A particle in a dodecomino

· A · · ·
B C · D E
F G H I J
K · L · ·

A to L are unit squares. Bound the lowest eigenvalue λ of the continuum −∇² in the lettered region, with ψ = 0 on its walls. Which shared edges matter most to the lower bound?

Bounds are rounded outwards (lower ones down, upper ones up). Gaps, losses and percentages come from the printed bounds.

Enlarging the region lowers λ, so the enclosing 5×4 box gives λ ≥ π²(1/25 + 1/16) ≥ 1.011. Rounding it into a disc of the same area 12 also lowers it (Faber–Krahn), so λ ≥ 2.4048²π/12 ≥ 1.514. Along a wall-to-wall chord of length ℓ, the kinetic energy is at least π²/ℓ² per unit probability. Summed over the axis-parallel chords through a point, 1/ℓ² is 1/25 + 1/9 = 34/225 in F and G; 1/25 + 1/4 = 29/100 in H, I and J; 1/9 + 1/4 = 13/36 in B and C; 1/4 + 1/4 = 1/2 in D and E; 1/9 + 1 = 10/9 in A and K; 1/4 + 1 = 5/4 in L. So λ ≥ 34π²/225 ≥ 1.491.

The inscribed 2×2 rectangle BCFG gives λ ≤ π²/2 ≤ 4.935. A better trial state mixes the normalized ground states of four rectangles, each extended by zero: u₁ on BCFG (2×2, level 4.935), u₂ on FGHIJ (5×1, level 10.27), u₃ on ACG (1×3, level 10.97) and u₄ on BFK (1×3, level 10.97). Where they overlap, (∫uᵢuⱼ, ∫∇uᵢ·∇uⱼ) is (0.273, 0.784) for u₁u₂; (0.486, 1.74) for u₁u₃ and u₁u₄; (0.163, 0.244) for u₂u₃; (0.124, 0.187) for u₂u₄. These are rounded to the safe side, and ψ = 10u₁ + u₂ + u₃ + u₄ has ∫ψ² ≥ 128.474 and ∫|∇ψ|² ≤ 611.852, so λ ≤ 4.763.

Hersch's method gives each shared edge its own number p, and adds p∫ψ² over that edge to the energy on one side and −p∫ψ² on the other, which changes nothing in total. Each square then separates into intervals with these Robin coefficients at their ends (∞ at walls), and λ is at least the lowest square's level. The table gives each interval's two coefficients and its ground state, with rounded constants and coordinates measured within the square, and adds up the exact levels, each rounded down.

square | x ends: ground state | y ends: ground state | level ≥
A | (∞, ∞): sin(πx) | (−2.4, ∞): sinh(2.36(1−y)) | 9.86 − 5.56 = 4.30
B | (∞, −0.5): sin(1.17x) | (0, ∞): cos(πy/2) | 1.35 + 2.46 = 3.81
C | (0.5, ∞): sin(1.84(1−x)) | (−0.4, 2.4): sin(0.783(1−y) + 0.32) | 3.37 + 0.61 = 3.98
D | (∞, 0.5): sin(1.84x) | (−0.8, ∞): sin(0.759(1−y)) | 3.37 + 0.57 = 3.94
E | (−0.5, ∞): sin(1.17(1−x)) | (0.1, ∞): sin(1.63(1−y)) | 1.35 + 2.66 = 4.01
F | (∞, 0.1): sin(1.63x) | (2.4, 0): cos(1.13(1−y)) | 2.66 + 1.27 = 3.93
G | (−0.1, 1.1): cos(0.812x + 0.12) | (∞, 0.4): sin(1.79y) | 0.65 + 3.20 = 3.85
H | (−1.1, 0.2): cosh(1.24(1−x) + 0.16) | (2.4, ∞): sin(2.36(1−y)) | −1.55 + 5.58 = 4.03
I | (−0.2, 0.4): cos(0.335x + 0.54) | (∞, 0.8): sin(1.96y) | 0.11 + 3.83 = 3.94
J | (−0.4, ∞): sin(1.26(1−x)) | (∞, −0.1): sin(1.50y) | 1.59 + 2.26 = 3.85
K | (∞, ∞): sin(πx) | (∞, −2.4): sinh(2.36y) | 9.86 − 5.56 = 4.30
L | (∞, ∞): sin(πx) | (∞, −2.4): sinh(2.36y) | 9.86 − 5.56 = 4.30

Hence λ ≥ 3.81, set by B. Subdividing tightens this. Each row below uses the optimal p on its grid for the lower bound, and Rayleigh–Ritz with piecewise biquadratic functions for the upper one. Graded parts grow as 1:3:5:… from both ends.

parts per side | numbers p | functions | lower | upper | gap/upper | time
1 | 13 | 27 | 3.93 | 4.40 | 11% | 9 ms
2 equal | 74 | 149 | 4.08 | 4.33 | 5.8% | 30 ms
4 equal | 340 | 681 | 4.18 | 4.30 | 2.8% | 40 ms
8 equal | 1448 | 2897 | 4.242 | 4.292 | 1.2% | 0.2 s
8 graded | 1448 | 2897 | 4.263 | 4.288 | 0.58% | 0.2 s
16 graded | 5968 | 11937 | 4.2799 | 4.2868 | 0.16% | 0.8 s

The certificate's 3.81 closes 83% of the gap between Faber–Krahn's 1.514 and the upper bound 4.2868.

The undivided squares give 3.931 with optimal p. Here one edge at a time is held at p = 0, a plain Neumann cut, and the others are re-optimized.

edge | size of its best p | λ ≥ | loss
H–L | 2.47 | 3.490 | 0.441
F–K | 2.47 | 3.590 | 0.341
A–C | 2.47 | 3.600 | 0.331
G–H | 1.18 | 3.657 | 0.274
C–G | 0.44 | 3.760 | 0.171
B–C | 0.50 | 3.764 | 0.167
D–I | 0.83 | 3.884 | 0.047
F–G | 0.13 | 3.919 | 0.012
D–E | 0.53 | 3.924 | 0.007
H–I | 0.23 | 3.925 | 0.006
I–J | 0.37 | 3.928 | 0.003
B–F | 0.06 | 3.930 | 0.001
E–J | 0.10 | 3.931 | <0.001